The lowest ¹S level of He, with the nucleus screened at κ = 0.2

Two electrons move in continuous space around a fixed nucleus of charge 2. In atomic units,
H = p₁²/2 + p₂²/2 − 2exp(−0.2r₁)/r₁ − 2exp(−0.2r₂)/r₂ + 1/r₁₂.
The ¹S sector has L = 0, even parity and symmetry in the positions of 1 and 2. Its continuum starts at E∞, the screened 1s energy of He⁺. Enclose its lowest level E₁, relative to the binding energy B₁ = E∞ − E₁, taking the bound on E₂ from a homotopy.

Bounds and the final range are rounded outwards (lower ends down, upper ends up), but Ritz values along the path to the nearest. Gaps, shortfalls and margins come from the printed numbers, unless stated otherwise.

The start. Dropping 1/r₁₂ leaves H(0), two electrons in −2exp(−0.2r)/r. Counting nodes in interval arithmetic gives −1.628232123 ≤ E∞ ≤ −1.628232122. Every other orbital lies above −0.20, and twice that exceeds E∞, so below E∞ one electron stays in 1s. Screening raises a level by between 0 and 0.4:
orbital | Coulomb | screened ≥ | Coulomb + 0.4
1s | −2.000000 | −1.628233 | −1.600000
2s | −0.500000 | −0.199766 | −0.100000
There is no 3s level below −0.02.
Adding E∞, the lowest ¹S levels of H(0) are at least −3.2565 (1s²), −1.8280 (1s2s) and −1.6483 (all the rest).

The homotopy. H(t) = H(0) + t/r₁₂ increases with t, so a lower bound on a level holds for all later t. Each step picks a t at which level j is still under the known bound ρ on level j + 1, and bounds level j by Temple's inequality, Eⱼ ≥ ⟨H⟩ − σ²/(ρ − ⟨H⟩), for a function of 81 terms with variance σ². It starts from H(0)'s level 3, and rounds each bound down:
t | known | ⟨H(t)⟩ | σ² | new
0.485 | E₃ ≥ −1.6483 | −1.65288 | 1.67e-5 | E₂ ≥ −1.6566
So the index falls from 3 to 2.

The lowest Ritz values along the path, in the homotopy's space of 81 terms, with – for those above E∞:
t | E₁ | E₂
0 | −3.2565 | −1.8279
0.25 | −2.9564 | −1.7297
0.5 | −2.6759 | −1.6485
0.75 | −2.4147 | –
1 | −2.1728 | –

Temple and Lehmann. Take the bound on E₂ as ρ = −1.6566. No level lies between E₁ and ρ, so (H − E₁)(H + 1.6566) ≥ 0. Any ψ with ⟨H⟩ < −1.6566 and variance σ² then gives E₁ ≥ ⟨H⟩ − σ²/(−1.6566 − ⟨H⟩). Temple's bound uses the lowest Rayleigh–Ritz function, and Lehmann's the function that maximizes the right-hand side, among
ψ = P(Ω) exp(−2r₁ − 2r₂) + P(Ω − 2) exp(−4.4r₁ − 4.4r₂) + (1 ↔ 2),
where each P(n) is any polynomial of degree n in r₁, r₂, r₁₂ (absent for n < 0). The table gives the Ritz upper bound, that function's variance, the two lower bounds, and the gap from Lehmann to Ritz.
Ω | terms | Ritz | σ² | Temple | Lehmann | gap/B₁ | seconds
0 | 1 | −2.00 | 1.13 | −5.3 | −5.3 | 6.1 | 0.01
1 | 3 | −2.15 | 0.174 | −2.51 | −2.31 | 0.29 | 0.01
2 | 8 | −2.171 | 0.0222 | −2.215 | −2.185 | 0.026 | 0.04
3 | 16 | −2.1726 | 0.00332 | −2.1791 | −2.1752 | 0.0048 | 0.07
5 | 47 | −2.172764 | 8.20e-5 | −2.17293 | −2.172833 | 1.3e-4 | 0.3
7 | 104 | −2.1727658 | 2.24e-6 | −2.1727702 | −2.1727680 | 4.0e-6 | 1
9 | 195 | −2.17276581 | 3.32e-7 | −2.17276646 | −2.17276613 | 5.9e-7 | 5
At Ω = 2, by the unrounded values, Lehmann gives up about 0.0012 in ⟨H⟩ to cut σ² from 0.0222 to 0.00730. Interval arithmetic certifies −2.17276613 ≤ E₁ ≤ −2.17276581, and the upper bound gives the scale B₁ ≈ 0.5445.

A certificate of 8 terms:
ψ = (1 + 0.37r₁₂ + 0.52r₂² − 0.23r₁r₂ + 0.41r₂r₁₂ − 0.14r₁₂² − 0.13r₂²r₁₂ + 0.033r₂²r₁₂²) exp(−2r₁ − 2r₂) + (1 ↔ 2)
has ⟨H⟩ ≈ −2.17124 and σ² ≈ 0.00580. Subtracting 0.00580/0.51464 gives E₁ ≥ −2.1826, which is 0.018 B₁ short of the upper bound. Refitting without each term in turn, with unrounded coefficients, multiplies the shortfall by 180, 12, 7.7, 3.1, 2.5, 4.8, 1.2, 1.3.

Uncertified moments of three trial functions for E₁, where a cusp is the mean logarithmic slope of ψ at contact:
function | Ritz, Ω = 2 | Lehmann, Ω = 2 | Ritz, Ω = 9
⟨r₁⟩ = ⟨r₂⟩ | 0.9382 | 0.9215 | 0.9470
⟨r₁₂⟩ | 1.435 | 1.402 | 1.451
⟨1/r₁₂⟩ | 0.9348 | 0.9512 | 0.9297
cusp in r₁ (Kato's value: −2) | −2.024 | −2.010 | −2.000
cusp in r₁₂ (Kato's value: 0.5) | 0.396 | 0.464 | 0.499

What the starting level buys:
start at t = 0 | steps in t | E₂ ≥ | margin over E₁'s upper bound, in B₁
E₂ ≥ −1.828 | none | −1.828 | 0.63
E₃ ≥ −1.6483 | 0.485 | −1.6566 | 0.95

What follows. One unit of energy is about 27.211 eV, and the approximate values come from the lower ends. The last 2 columns show how far each lower bound falls short of the best upper one, divided by that level's scale.
k | Bₖ | ≈ Bₖ in eV | H(0) | Lehmann
1 | 0.54453368 to 0.54453401 | 14.8 | 2.0 | 5.9e-7
Any second ¹S level is bound by at most 0.029.